An electron in a layer with an electric field and a Neumann wall: local-energy bounds

In effective atomic units, H = −½ d²/dz² + 0.02z acts in the 1D continuum region 0 < z < 10, with ψ = 0 at z = 0 and ∂ψ/∂z = 0 at z = 10. The electric force is 0.02, towards the left wall. Bound E, the second level, from both sides.

Bounds, including intermediate ones, are rounded outwards (lower ones down, upper ones up). Gaps and shortfalls come from the printed numbers.

Since 0.02z ≥ 0, and the second level without it is at least 0.111, E ≥ 0.1110.

Put z = 10x and write ψ = f(x). On 0 < x < 1,
  Hf = [−f″ + 40x f]/200.
The boundary conditions are f(0) = 0 and f′(1) = 0. Any such f with one simple node and a bounded local energy e = Hf/f is the second eigenfunction of H − e, with eigenvalue 0, so E lies between the extremes of e. The node is put at x = 1/2. For e to stay finite, f needs f″(0) = 0 and f″(1/2) = 0.

The simplest choice is f = 8x − 82x³ + 127x⁴ − 54x⁵ = x(1 − 2x)(8 + 16x − 50x² + 27x³). Then e = (123 − 55x + 160x² − 500x³ + 270x⁴)/(400 + 800x − 2500x² + 1350x³), which is least at x = 1 and greatest at x = 0, so −0.04 ≤ E ≤ 0.3075.

Degree 6 allows:
  f = x(1 − 2x)(7 + 14x − 47x² + 31x³ − 4x⁴) = 7x − 75x³ + 125x⁴ − 66x⁵ + 8x⁶,
  f′ = 7 − 225x² + 500x³ − 330x⁴ + 48x⁵,
  f″ = −450x + 1500x² − 1320x³ + 240x⁴,
  200·Hf = 450x − 1220x² + 1320x³ − 3240x⁴ + 5000x⁵ − 2640x⁶ + 320x⁷,
  e = (45 − 32x + 68x² − 188x³ + 124x⁴ − 16x⁵)/(140 + 280x − 940x² + 620x³ − 80x⁴).
Expand both polynomials in x^j(1 − x)^(5 − j):
j | numerator | denominator | ratio
0 | 45 | 140 | 0.321
1 | 193 | 980 | 0.197
2 | 390 | 1580 | 0.247
3 | 274 | 880 | 0.311
4 | 49 | 160 | 0.306
5 | 1 | 20 | 0.050
The denominators are positive, so f has no other zero and e is a weighted mean of the ratios. Rows 5 and 0, rounded outwards, prove 0.050 ≤ E ≤ 0.322.

Degree 8 does better:
  f = x(1 − 2x)(5 + 10x − 22x² − 27x³ + 75x⁴ − 52x⁵ + 12x⁶) = 5x − 42x³ + 17x⁴ + 129x⁵ − 202x⁶ + 116x⁷ − 24x⁸,
  f′ = 5 − 126x² + 68x³ + 645x⁴ − 1212x⁵ + 812x⁶ − 192x⁷,
  f″ = −252x + 204x² + 2580x³ − 6060x⁴ + 4872x⁵ − 1344x⁶,
  200·Hf = 252x − 4x² − 2580x³ + 4380x⁴ − 4192x⁵ + 6504x⁶ − 8080x⁷ + 4640x⁸ − 960x⁹,
  e = (63 + 125x − 395x² + 305x³ − 438x⁴ + 750x⁵ − 520x⁶ + 120x⁷)/(250 + 500x − 1100x² − 1350x³ + 3750x⁴ − 2600x⁵ + 600x⁶).
Expand both polynomials in x^j(1 − x)^(7 − j):
j | numerator | denominator | ratio
0 | 63 | 250 | 0.2520
1 | 566 | 2250 | 0.2516
2 | 1678 | 7150 | 0.2347
3 | 2410 | 9400 | 0.2564
4 | 1537 | 6100 | 0.2520
5 | 514 | 2300 | 0.2235
6 | 102 | 500 | 0.2040
7 | 10 | 50 | 0.2000
Rows 7 and 3 prove 0.2000 ≤ E ≤ 0.2564.

The next level is Δ ≈ 0.186 higher. Polynomials that share a numerical solution's node, near x = 0.5311, are fitted to flatten e about its energy. Checked exactly, they give:
degree | lower | upper | gap/Δ | seconds
7 | 0.220 | 0.241 | 0.11 | 0.01
9 | 0.2266 | 0.2282 | 0.0086 | 0.02
11 | 0.227364 | 0.227394 | 1.6e-4 | 0.02
13 | 0.2273784 | 0.2273798 | 7.5e-6 | 0.05
16 | 0.2273790664 | 0.2273790703 | 2.1e-8 | 0.06

At E ≈ 0.2274 the eigenfunction's series begins x − 7.58x³ + 3.33x⁴ + 17.2x⁵, and f/5 begins x − 8.4x³ + 3.4x⁴ + 25.8x⁵. The printed f of degree 8 has ⟨z⟩ ≈ 6.491, against 6.433 for the eigenfunction (both uncertified). Its bounds are 0.30 Δ apart, while its mean energy is only 0.0016 Δ above E (from unrounded values). With the node held at 1/2, the fit of degree 16 gives only 0.215 ≤ E ≤ 0.254, a gap of 0.21 Δ. The comparison bound falls short of the best upper bound by 0.63 Δ (potential's minimum).

Local-energy bounds on the same level with ∂ψ/∂z = −σψ at z = 10:
σ | lower | upper
0 | 0.22737 | 0.22738
0.1 | 0.23855 | 0.23856
1 | 0.27718 | 0.27719
∞ (ψ = 0) | 0.29975 | 0.29976